Confining the equilibrium size of ¹Ag in two electrons on four charges 3/4 (75° rhombus)

Two electrons move in the continuum around fixed point charges: X(1), X(2), X(3) and X(4) go round a rhombus of side R, whose angle at X(1) is 75°. In atomic units Ĥ = h₁ + h₂ + 1/r₁₂ + C/R, with h = −∇²/2 − (3/4)/r_X(1) − (3/4)/r_X(2) − (3/4)/r_X(3) − (3/4)/r_X(4). Here C/R is the centres' exact repulsion, so C is 4·(9/16)/1 + (9/16)/1.2175 + (9/16)/1.5867 ≈ 3.067. The point group is D2h, with X(1) at (0.79, 0, 0)R, X(2) at (0, 0.61, 0)R, X(3) at (−0.79, 0, 0)R and X(4) at (0, −0.61, 0)R. E(R) is the lowest level in ¹Ag (totally symmetric). Where is its minimum, with the shape held fixed?

Bounds are rounded outwards (lower ones down, upper ones up), C is rounded down in the bound for small R, and each chord's constant term comes from its rounded slope. Gaps and percentages come from the printed numbers, and the gaps are rounded up.

At each size, h is replaced by certified lower bounds on its levels, and 1/r₁₂ by the smaller (Q r₁₂ Q)⁻¹ on a set Q of orbital pairs. That is Bazley's lower bound on E, and it also gives a ρ below the next level. A normalized ψ of K correlated Gaussians gives the upper bound λ, with residual r = (Ĥ − λ)ψ. For a shift c that makes Ĥ + c positive, (Ĥ − E)(Ĥ − ρ)/(Ĥ + c) ≥ 0. This weighted form of Temple's inequality puts E within the gap μ(ρ + c)/(ρ − λ) of λ, for a certified μ ≥ ⟨r|(Ĥ + c)⁻¹|r⟩, rounded up far enough to cover the rounding of λ. An uncertified scan with a small basis locates the well and guides the choice of sizes. At R = 1.85, where ρ = −0.277 and c = 2.723:

K | λ | weighted gap
8 | −0.9036 | 0.00813·2.446/0.6266 ≤ 0.0318
16 | −0.90660 | 0.00188·2.446/0.62960 ≤ 0.00731
32 | −0.90728 | 0.000308·2.446/0.63028 ≤ 0.00120
64 | −0.907388 | 3.28×10⁻⁵·2.446/0.630388 ≤ 0.000128
128 | −0.9073996 | 3.23×10⁻⁶·2.446/0.6303996 ≤ 0.0000126
256 | −0.90740063 | 5.64×10⁻⁷·2.446/0.63040063 ≤ 0.00000219

The well's lowest upper bound is U = −0.90740063, at R = 1.85. Other sizes, each with its own c, can do with fewer Gaussians where they lie well above that:

R | Bazley | ρ | K | λ | weighted gap | best lower bound L | seconds
0.6 | 0.3346 | 1.748 | 8 | 0.3880 | 0.00883·6.038/1.3600 ≤ 0.0393 | 0.3487 | 7.3
1.3 | −0.8586 | 0.032 | 16 | −0.83234 | 0.00167·3.174/0.86434 ≤ 0.00614 | −0.83848 | 6.2
1.71 | −0.9222 | −0.234 | 64 | −0.904502 | 3.13×10⁻⁵·2.673/0.670502 ≤ 0.000125 | −0.904627 | 13
1.815 | −0.9235 | −0.275 | 128 | −0.9072711 | 3.26×10⁻⁶·2.476/0.6322711 ≤ 0.0000128 | −0.9072839 | 31
1.838 | −0.9233 | −0.283 | 256 | −0.90739601 | 4.37×10⁻⁷·2.449/0.62439601 ≤ 0.00000172 | −0.90739773 | 120
1.85 | −0.9233 | −0.277 | 256 | −0.90740063 | 5.64×10⁻⁷·2.446/0.63040063 ≤ 0.00000219 | −0.90740282 | 120
1.853 | −0.9232 | −0.278 | 256 | −0.90739564 | 4.66×10⁻⁷·2.448/0.62939564 ≤ 0.00000182 | −0.90739746 | 120
1.875 | −0.9227 | −0.285 | 128 | −0.9072845 | 3.41×10⁻⁶·2.42/0.6222845 ≤ 0.0000133 | −0.9072978 | 32
1.98 | −0.9192 | −0.317 | 64 | −0.905174 | 3.30×10⁻⁵·2.335/0.588174 ≤ 0.000132 | −0.905306 | 12
2.5 | −0.8819 | −0.447 | 32 | −0.87261 | 0.000373·1.717/0.42561 ≤ 0.00151 | −0.87412 | 7.4
5.5 | −0.6725 | −0.613 | 8 | −0.6639 | 0.0135·1.42/0.0509 ≤ 0.3767 | −0.6725 | 5.5
12 | −0.5928 | −0.586 | 8 | −0.5914 | 0.000399·1.729/0.0054 ≤ 0.1278 | −0.5928 | 4.7
25 | −0.5766 | −0.574 | 8 | −0.57613 | 0.000372·1.874/0.00213 ≤ 0.32730 | −0.5766 | 3.3

Scaling lengths by R turns R²Ĥ into a kinetic energy plus R times a fixed potential, so R²E is concave and lies above its chords. Between sizes a and b, R²(E − U) is therefore at least its own chord less |U|(R − a)(b − R). Give each size with L > U the reach w = R√((L − U)/|U|), rounded down. By Cauchy–Schwarz, E stays above U between two sizes whose reaches add up to more than the step between them:

R | L − U | w | w + next w, against the step
0.6 | 1.25610063 | 0.705 | 1.063 > 0.7
1.3 | 0.06892063 | 0.358 | 0.4525 > 0.41
1.71 | 0.00277363 | 0.0945 | 0.115 > 0.105
1.815 | 0.00011673 | 0.0205 | 0.02378 > 0.023
1.838 | 0.00000290 | 0.00328 | —
1.85 | −0.00000219 | no reach | —
1.853 | 0.00000317 | 0.00346 | 0.02336 > 0.022
1.875 | 0.00010283 | 0.0199 | 0.115 > 0.105
1.98 | 0.00209463 | 0.0951 | 0.5731 > 0.52
2.5 | 0.03328063 | 0.478 | 3.268 > 3
5.5 | 0.23490063 | 2.79 | 9.85 > 6.5
12 | 0.31460063 | 7.06 | 22.06 > 13
25 | 0.33080063 | 15 | —

For small R, uniting the centres and dropping the electrons' repulsion (1s², charge 3) gives E ≥ −9 + 3.0665/R, which is at least 1.22 up to R = 0.3. Its reach there is 0.459, and 1.164 > 0.3 joins it to R = 0.6. For large R, the lowest level of h is above −0.3660 at R = 25 and never falls on stretching (Lieb and Simon), so from there on E ≥ −0.7320 > U. Over all R, then, E is lowest between R = 1.838 and 1.853 (±0.41%). The chords there, rounded down to R²E ≥ 3.08809274 − 3.34793454R and 3.09927301 − 3.35397793R, keep E above −0.9074101 and −0.9074029, so that minimum is in [−0.9074101, −0.90740063]. The minimum is between 0.34490063 and 0.3449101 below separated centres with one 1s electron on a charge 3/4 and one 1s electron on another charge 3/4 (−9/32 − 9/32 = −0.5625), a depth known to ±0.0014%. Other ways of breaking up, or of changing shape, may lie lower. Bazley's bounds alone first exceed U at R = 1.3 and 2.5, going outwards.